Ising model on the breathing square lattice, with J₁, J₂, J₄ and h

The infinite breathing square lattice has sites (0,0), (3,0), (0,3), (3,3), repeated with periods (7,0) and (0,7), with metric R² = x² + y². Each site has a spin σ = ±1, and H = Σ J σᵢσⱼ − Σ h σᵢ, counting each pair once, with couplings labelled by symmetry class.

class | R² | example | pairs per site
1 | 9 | (0,0) to (3,0) | 1
2 | 16 | (−4,0) to (0,0) | 1
4 | 25 | (−4,0) to (0,3) | 1

Bound the ground-state energy per site, E₀, for (J₁, J₂, J₄, h) = (3, 1, 1, 9), (1, −1, 1, 3), (−4, 1, 1, 3) and (−4, 1, −1, 1).

With spatial averages M = ⟨σ⟩ and C = ⟨σᵢσⱼ⟩, the energy per site is E = J₁C₁ + J₂C₂ + J₄C₄ − hM. An inequality that holds in every state of a small cluster can be averaged over all the cluster's symmetry images. That makes it a linear constraint on these moments in any configuration, periodic or not. Below, a, b, c, … are the values on a cluster's sites, in order, and brackets give the classes of their pairs. Each step adds a constraint that the last optimum violates, and minimizes E again. The steps were picked from a wider search, with the final certificate known.

For (3, 1, 1, 9), E = −9M + 3C₁ + C₂ + C₄. Term by term, E ≥ −14 at the moments (M, C₁, C₂, C₄) = (1, −1, −1, −1).
On the pair a (0,0), b (3,0) [in class 1], L₁ = ⟨(1−a)(1−b)⟩ = 1 − 2M + C₁ ≥ 0. It was −2 at the last optimum; now linear programming gives E ≥ −8 at (1, 1, −1, −1).
On (−4,0), (0,3) [in class 4], L₂ = ⟨(1−a)(1−b)⟩ = 1 − 2M + C₄ ≥ 0. It was −2; now E ≥ −6 at (1, 1, −1, 1).
On (−4,0), (0,0) [in class 2], L₃ = ⟨(1−a)(1−b)⟩ = 1 − 2M + C₂ ≥ 0. It was −2; now E ≥ −5 at (0, −1, −1, −1).
On the right triangle a (−4,0), b (0,0), c (0,3) [bc in class 1; ab in 2; ac in 4], ⟨(a+b+c)²⟩ = 3 + 2C₁ + 2C₂ + 2C₄ ≥ 1, as the sum is odd, so L₄ = 1 + C₁ + C₂ + C₄ ≥ 0. It was −2; now E ≥ −14/3 at (1/3, −1/3, −1/3, −1/3).
On the rectangle a (−4,0), b (0,0), c (−4,3), d (0,3) [ac, bd in 1; ab, cd in 2; ad, bc in 4], ⟨(a+b+c+d−1)²⟩ = 5 − 8M + 4C₁ + 4C₂ + 4C₄ ≥ 1, so L₅ = 1 − 2M + C₁ + C₂ + C₄ ≥ 0. It was −2/3; now E ≥ −9/2 at (1/2, 0, 0, 0).
The certificate is E + 9/2 = (11/4)L₁ + (3/4)L₂ + (3/4)L₃ + (1/4)L₅, in which no term is negative. From above, a search of periodic cells suggests σ = −1 only where x − y ≡ 4 mod 7 (4-site cell). Per cell 2 of 4, 2 of 4 and 2 of 4 pairs are antiparallel, which matches the optimum, so E₀ = −9/2.
Relative to the ordering energy (a uniformly random configuration’s energy minus this one’s), 9/2, the gap went 211%, 78%, 33%, 11%, 3.7%, 0, and dropping one constraint reopens it to 122% (L₁), 33% (L₂), 33% (L₃) or 3.7% (L₅). For general couplings the multipliers are (2J₁ − 2J₂ − 2J₄ + h)/4 on L₁, (2J₄ + h − 2J₁ − 2J₂)/4 on L₂, (2J₂ + h − 2J₁ − 2J₄)/4 on L₃ and (2J₁ + 2J₂ + 2J₄ − h)/4 on L₅. Varying J₄ alone, the proof holds for 1/2 ≤ J₄ ≤ 5/2. Below 1/2 the structure is beaten by σ = +1 everywhere, with moments (1, 1, 1, 1). Above 5/2 it is beaten by σ = −1 only where x + y ≡ 0 mod 2 (8-site cell), with moments (0, −1, 1, −1).

For (1, −1, 1, 3), E = −3M + C₁ − C₂ + C₄. With L₁ to L₅, E ≥ −3 at (0, −1, 1, −1).
The certificate is E + 3 = L₁ + (1/2)L₂ + (1 − C₂) + (1/2)(1 + C₄). Take σ = −1 only where x + y ≡ 0 mod 2 (8-site cell). Per cell 8 of 8, 0 of 8 and 8 of 8 pairs are antiparallel, which matches the optimum, so E₀ = −3.
Relative to the ordering energy, 3, dropping one constraint reopens the gap to 33% (L₁) or 33% (L₂). As M = −(1/2)L₂ + (1/2)(1 + C₄), any configuration within ε of E₀ has −ε ≤ M ≤ ε.

For (−4, 1, 1, 3), E = −3M − 4C₁ + C₂ + C₄. With L₁ to L₅, E ≥ −6 at (0, 1, −1, −1).
The certificate is E + 6 = L₂ + (1/2)L₃ + 4(1 − C₁) + (1/2)(1 + C₂). Take σ = −1 only where x + y ≡ 0, 3, 6 mod 14 (8-site cell). Per cell 0 of 8, 8 of 8 and 8 of 8 pairs are antiparallel, which matches the optimum, so E₀ = −6.
Relative to the ordering energy, 6, dropping one constraint reopens the gap to 17% (L₂) or 17% (L₃). The simpler choice of σ = +1 everywhere has moments (1, 1, 1, 1), so the certificate's nonzero term is 1 + C₂ = 2, and it lies (1/2)·2 = 1 above the lower bound.

For (−4, 1, −1, 1), E = −M − 4C₁ + C₂ − C₄. With L₁ to L₅, E ≥ −6 at (0, 1, −1, 1).
On the sites of L₄, (a+b−c)² ≥ 1 gives L₆ = 1 − C₁ + C₂ − C₄ ≥ 0. It was −2; now E ≥ −5 at (1, 1, 1, 1).
The certificate is E + 5 = (1/2)L₃ + (1/2)L₆ + (7/2)(1 − C₁) + (1/2)(1 − C₄). Take σ = +1 everywhere. Per cell 0 of 4, 0 of 4 and 0 of 4 pairs are antiparallel, which matches the optimum, so E₀ = −5.
Relative to the ordering energy, 5, the gap went 20%, 0, and dropping one constraint reopens it to 20% (L₆). Dropping just L₃ costs nothing. As C₂ = 1 + L₆ − (1 − C₁) − (1 − C₄), and C₂ ≤ 1 always, any configuration within ε of E₀ has 1 − 2ε ≤ C₂ ≤ 1.

The searches whose results were kept took 0.4 s.